One electron in H₄³⁺, with neighbouring nuclei 0.5 bohr apart

Nuclei of charges 1, 1, 1 and 1 are fixed at the corners of a regular tetrahedron of edge 0.5 bohr. In atomic units and in the continuum, an electron has h = −∇²/2 − Σ Zₖ/rₖ. Bound its lowest level E.

Final and intermediate bounds are rounded outwards (lower ones down, upper ones up), with their coefficients and those of P rounded in the safe direction. Gaps come from the printed bounds.

1. The united atom. With kinetic shares 1/4, 1/4, 1/4, 1/4, h is an average of atoms of charge 4, so E ≥ −4²/2 = −8.

2. One function on each nucleus. With K = (κ² − ∇²)/2, each 1/rₖ is K/κ on e^(−κrₖ) and at most K/(2κ) on its K-orthogonal complement (Coulomb Sturmians). In K's inner product their normalized overlap is S = (1 + κd)e^(−κd) at distance d. So h's nth level is at least −κ²/2 if Σ Zₖ + λₙ ≤ 2κ, where λₙ is the nth largest eigenvalue of SₖₗZₗ.
At κ = 3.28, S is at most 0.5122 (d = 0.5), and λ₁ is at most the largest row sum:
nuclei 1, 2, 3 and 4: 1 + 3·0.5122 ≤ 2.537
As 4 + 2.537 ≤ 2·3.28, E ≥ −3.28²/2 ≥ −5.380.

3. Sharing between pairs of nuclei. Take a charge 1/3 from each end of 1–2, 1–3, 1–4, 2–3, 2–4, 3–4, and share the kinetic energy in proportion to charge. That makes h an average of diatomics h′ with charges 2 and 2. Let R be a diatomic's length, and r₁ and r₂ the distances to its ends. Put ξ = (r₁ + r₂)/R, η = (r₂ − r₁)/R, x = η² and ψ = (ξ + c)^σ·e^(−pξ)P(x), with σ = 4R/(2p) − 1. Then h′ψ/ψ + 2p²/R² = (GP/P − f)/(2r₁r₂), where y = 1/(ξ + c),
f = σ[2pc + σ + 1 − 2(p(c² − 1) + cσ)y + (σ − 1)(c² − 1)y²] and GP = (1 − x)(p²P − 2P′ − 4xP″) + 4xP′.
By Barta's inequality, P > 0 and GP ≥ P·max f prove that h′ is at least −2p²/R². P comes from the power series, and a polynomial is nonnegative on [0, 1] if its coefficients' running sums are.
R = 0.5, p = 0.86: σ = 2/1.72 − 1 ≈ 0.16279, and c = 0.9 gives f ≤ 0.442 + 0.006y + 0.026y² ≤ 0.453 for 0 < y ≤ 1/1.9. P = 1 + 0.14x has GP − 0.453P = 0.0066 + 0.140524x − 0.103544x², with running sums 0.0066, 0.147124, 0.04358. So h′ ≥ −2·0.86²/0.5² ≥ −5.917.
Hence E ≥ −5.917.

4. A trial state. Put (1 + s)e^(−s) at the centre of charge, with s = 3.7r. Its kinetic energy is (3/14)·3.7², and its potential is 3.7·v(s), with v = 1/s − (1/s + 19/14 + 5s/7 + s²/7)e^(−2s).
Charge 4 at distance 0.5√(3/8): s ≤ 1.1329 and v ≥ 0.54733.
So E ≤ (3/14)·3.7² − 3.7·(4·0.54733) ≤ −5.166.

Result: −5.380 ≤ E ≤ −5.166. Relative to the trial state's total binding, 5.166, the gaps are 54.9% (united atom), 4.1% (Sturmians) and 14.5% (pairs of nuclei). A Gaussian basis gives −5.214 (uncertified), 0.166 above the lower bound and 0.048 below the upper. The nuclei repel by 6/0.5 = 12, so the total is at least 6.62, above the −1/2 of separated nuclei.

Second case. Nuclei of charges 1, 1, 1 and 1 are fixed at the corners of a regular tetrahedron of edge 0.8 bohr.

1. The united atom. As in the last case.

2. One function on each nucleus.
At κ = 2.98, S is at most 0.3120 (d = 0.8), and λ₁ is at most the largest row sum:
nuclei 1, 2, 3 and 4: 1 + 3·0.3120 = 1.936
As 4 + 1.936 ≤ 2·2.98, E ≥ −2.98²/2 ≥ −4.441.

3. Sharing between pairs of nuclei. Take a charge 1/3 from each end of 1–2, 1–3, 1–4, 2–3, 2–4, 3–4, and share the kinetic energy in proportion to charge. That makes h an average of diatomics h′ with charges 2 and 2.
R = 0.8, p = 1.25: σ = 3.2/2.5 − 1 = 0.28, and c = 0.9 gives f ≤ 0.989 − 0.008y + 0.039y² ≤ 0.996 for 0 < y ≤ 1/1.9. P = 1 + 0.283x + 0.024x² has GP − 0.996P = 0.0005 + 0.0078195x + 0.0514085x² − 0.0375x³, with running sums 0.0005, 0.0083195, 0.059728, 0.022228. So h′ ≥ −2·1.25²/0.8² ≥ −4.883.
Hence E ≥ −4.883.

4. A trial state. Put (3 + 3s + s²)e^(−s) at the centre of charge, with s = 3.7r. Its kinetic energy is (3/22)·3.7², and its potential is 3.7·v(s), with v = 1/s − (1/s + 148/99 + 98s/99 + 4s²/11 + 2s³/27 + 2s⁴/297)e^(−2s).
Charge 4 at distance 0.8√(3/8): s ≤ 1.8127 and v ≥ 0.40382.
So E ≤ (3/22)·3.7² − 3.7·(4·0.40382) ≤ −4.109.

Result: −4.441 ≤ E ≤ −4.109. Relative to the trial state's total binding, 4.109, the gaps are 94.7% (united atom), 8.1% (Sturmians) and 18.8% (pairs of nuclei). A Gaussian basis gives −4.163 (uncertified). The nuclei repel by 6/0.8 = 7.5, so the total is at least 3.059, above the −1/2 of separated nuclei.

Third case. Nuclei of charges 1, 1, 1 and 1 are fixed at the corners of a regular tetrahedron of edge 1.2 bohr.

1. The united atom. As in the last case.

2. One function on each nucleus.
At κ = 2.75, S is at most 0.1586 (d = 1.2), and λ₁ is at most the largest row sum:
nuclei 1, 2, 3 and 4: 1 + 3·0.1586 ≤ 1.476
As 4 + 1.476 ≤ 2·2.75, E ≥ −2.75²/2 = −121/32 ≥ −3.782.

3. Sharing between pairs of nuclei. Take a charge 1/3 from each end of 1–2, 1–3, 1–4, 2–3, 2–4, 3–4, and share the kinetic energy in proportion to charge. That makes h an average of diatomics h′ with charges 2 and 2.
R = 1.2, p = 1.72: σ = 4.8/3.44 − 1 ≈ 0.39535, and c = 0.9 gives f ≤ 1.776 − 0.022y + 0.046y² ≤ 1.778 for 0 < y ≤ 1/1.9. P = 1 + 0.59x + 0.1x² has GP − 1.778P = 0.0004 + 0.078036x + 0.372584x² − 0.29584x³, with running sums 0.0004, 0.078436, 0.45102, 0.15518. So h′ ≥ −2·1.72²/1.2² ≥ −4.109.
Hence E ≥ −4.109.

4. A trial state. Put (3 + 3s + s²)e^(−s) at the centre of charge, with s = 2.9r. Its kinetic energy is (3/22)·2.9², and its potential is 2.9·v(s), with v = 1/s − (1/s + 148/99 + 98s/99 + 4s²/11 + 2s³/27 + 2s⁴/297)e^(−2s).
Charge 4 at distance 1.2√(3/8): s ≤ 2.1311 and v ≥ 0.37650.
So E ≤ (3/22)·2.9² − 2.9·(4·0.37650) ≤ −3.220.

Result: −3.782 ≤ E ≤ −3.220. Relative to the trial state's total binding, 3.220, the gaps are 148% (united atom), 17.5% (Sturmians) and 27.6% (pairs of nuclei). A Gaussian basis gives −3.290 (uncertified). The nuclei repel by 6/1.2 = 5, so the total is at least 1.218, above the −1/2 of separated nuclei.